Making a bootstrap see the offset charge of a loop of three Josephson junctions

Superconducting islands 1 and 2 and the ground, 0, are joined by the junctions 1–0 (area 0.75), 1–2 (flux phase π) and 2–0. A junction of the default area, 1, has capacitance C and Josephson energy 2, in units of e²/2C. A further capacitance C joins 2–0. H = 4(n − g)ᵀc⁻¹(n − g) + V, where c is the capacitance matrix in units of C, nⱼ = −i ∂/∂φⱼ counts Cooper pairs, with no cut-off, the offset charges are g = (0.1, 0.5), and
  V = −1.5 cos φ₁ − 2 cos φ₂ + 2 cos(φ₁ − φ₂).
Bound the ground energy E₀.

Bounds, including those on the charging energy, ε and the shift, are rounded outwards (lower ones down, upper ones up). Gaps and percentages come from the printed numbers.

Here c = [1.75, −1; −1, 3], so the charging energy at g = 0 is (48n₁² + 32n₁n₂ + 28n₂²)/17. With the offsets it is (1200n₁² + 800n₁n₂ + 700n₂² − 640n₁ − 780n₂ + 227)/425. With uⱼ = exp(iφⱼ), n − g has the same commutators as n, so squares alone can't prove more than the ground energy at g = 0. But charges are integers, which makes each of these products P nonnegative:
  n₁(n₁ − 1), n₂(n₂ − 1), (n₁ + n₂)(n₁ + n₂ − 1), (n₁ − n₂)(n₁ − n₂ + 1)

Subtracting
  0.6(n₁ + n₂)(n₁ + n₂ − 1)
leaves the charging energy (945n₁² + 290n₁n₂ + 445n₂² − 385n₁ − 525n₂ + 227)/425, which is at least 0.1397 for all real n. Its offset can only raise the energy, so E₀ ≥ 0.1397 + min ε, where ε is the local energy of any exp F under (189n₁² + 58n₁n₂ + 89n₂²)/85 + V. Take
  F = 0.34 cos φ₁ + 0.69 cos φ₂ − 0.47 cos(φ₁ − φ₂)
  ∂₁F = −0.34 sin φ₁ + 0.47 sin(φ₁ − φ₂)
  ∂₂F = −0.69 sin φ₂ − 0.47 sin(φ₁ − φ₂)
  ε = (−1128193 − 875640 cos φ₁ − 1660440 cos φ₂ + 218484 cos 2φ₁ + 136068 cos(φ₁ + φ₂) + 1195932 cos(φ₁ − φ₂) + 423729 cos 2φ₂ − 511360 cos(2φ₁ − φ₂) − 389160 cos(φ₁ − 2φ₂) + 485980 cos(2φ₁ − 2φ₂))/1700000
A sum of squares proves ε ≥ −1.56, so E₀ ≥ −1.4203. On the charge states (−1, 2), (0, 0), (0, 1), (0, 2), (1, −1),
  H = [1707/425, 0, 1, −0.75, 0; 0, 227/425, −1, 0, 1; 1, −1, 147/425, −1, 0; −0.75, 0, −1, 1467/425, 0; 0, 1, 0, 0, 1467/425],
and the vector (−0.17, 0.85, 1, 0.2, −0.2) gives E₀ ≤ −0.87.

Level L imposes ⟨O†O⟩ ≥ 0 on products of up to L of V's exponentials, or up to L − 1 and one charge, and ⟨O†PO⟩ ≥ 0 on products of up to L − 1. The duals are checked exactly. The gap is the distance to the best upper bound, relative to the shift E₀(g) − E₀(0) ≈ 0.108.

L | free moments | lower bound without P | with P | gap | seconds
1 | 20 | −1.50 | −1.46 | 3.7 | 0.02
2 | 98 | −1.1862 | −1.0801 | 0.17 | 0.3
3 | 248 | −1.1709 | −1.06289 | 0.0083 | 9

A trial state with all |nⱼ| ≤ 15 gives E₀ ≤ −1.06199. At g = 0, the last bound without P and a similar trial state put E₀(0) in [−1.1709, −1.16970], so the shift lies in [0.10681, 0.10891]. At level 2 the heaviest term with P is about 0.60 O†PO, with P = (n₁ + n₂)(n₁ + n₂ − 1) and O ≈ 1 − 0.1u₁ − 0.2u₂ − 0.2u₂⁻¹ − 0.1u₁⁻¹ − 0.1u₁u₂⁻¹ − 0.1u₁⁻¹u₂, rounded to tenths and without any smaller terms.

kept at level 2 (selected cases) | lower bound | part of the full gain
no P | −1.1862 | 0%
only ⟨P⟩ ≥ 0 | −1.1775 | 8.2%
only single islands' P | −1.1123 | 69.7%
only P = n₁(n₁ − 1) | −1.1711 | 14.2%
only P = n₂(n₂ − 1) | −1.1234 | 59.2%
only P = (n₁ + n₂)(n₁ + n₂ − 1) | −1.1053 | 76.2%
everything | −1.0801 | 100%

The last optimum without P has ⟨n⟩ = g, and its least ⟨P⟩ is ⟨(n₁ + n₂)(n₁ + n₂ − 1)⟩ = −0.050, which no integer charge allows.

As the first offset varies:

g₁ | E₀, from level 2 and a trial state
0 | [−1.091, −1.075]
0.2 | [−1.044, −1.023]
0.3 | [−0.989, −0.965]
0.4 | [−0.940, −0.905]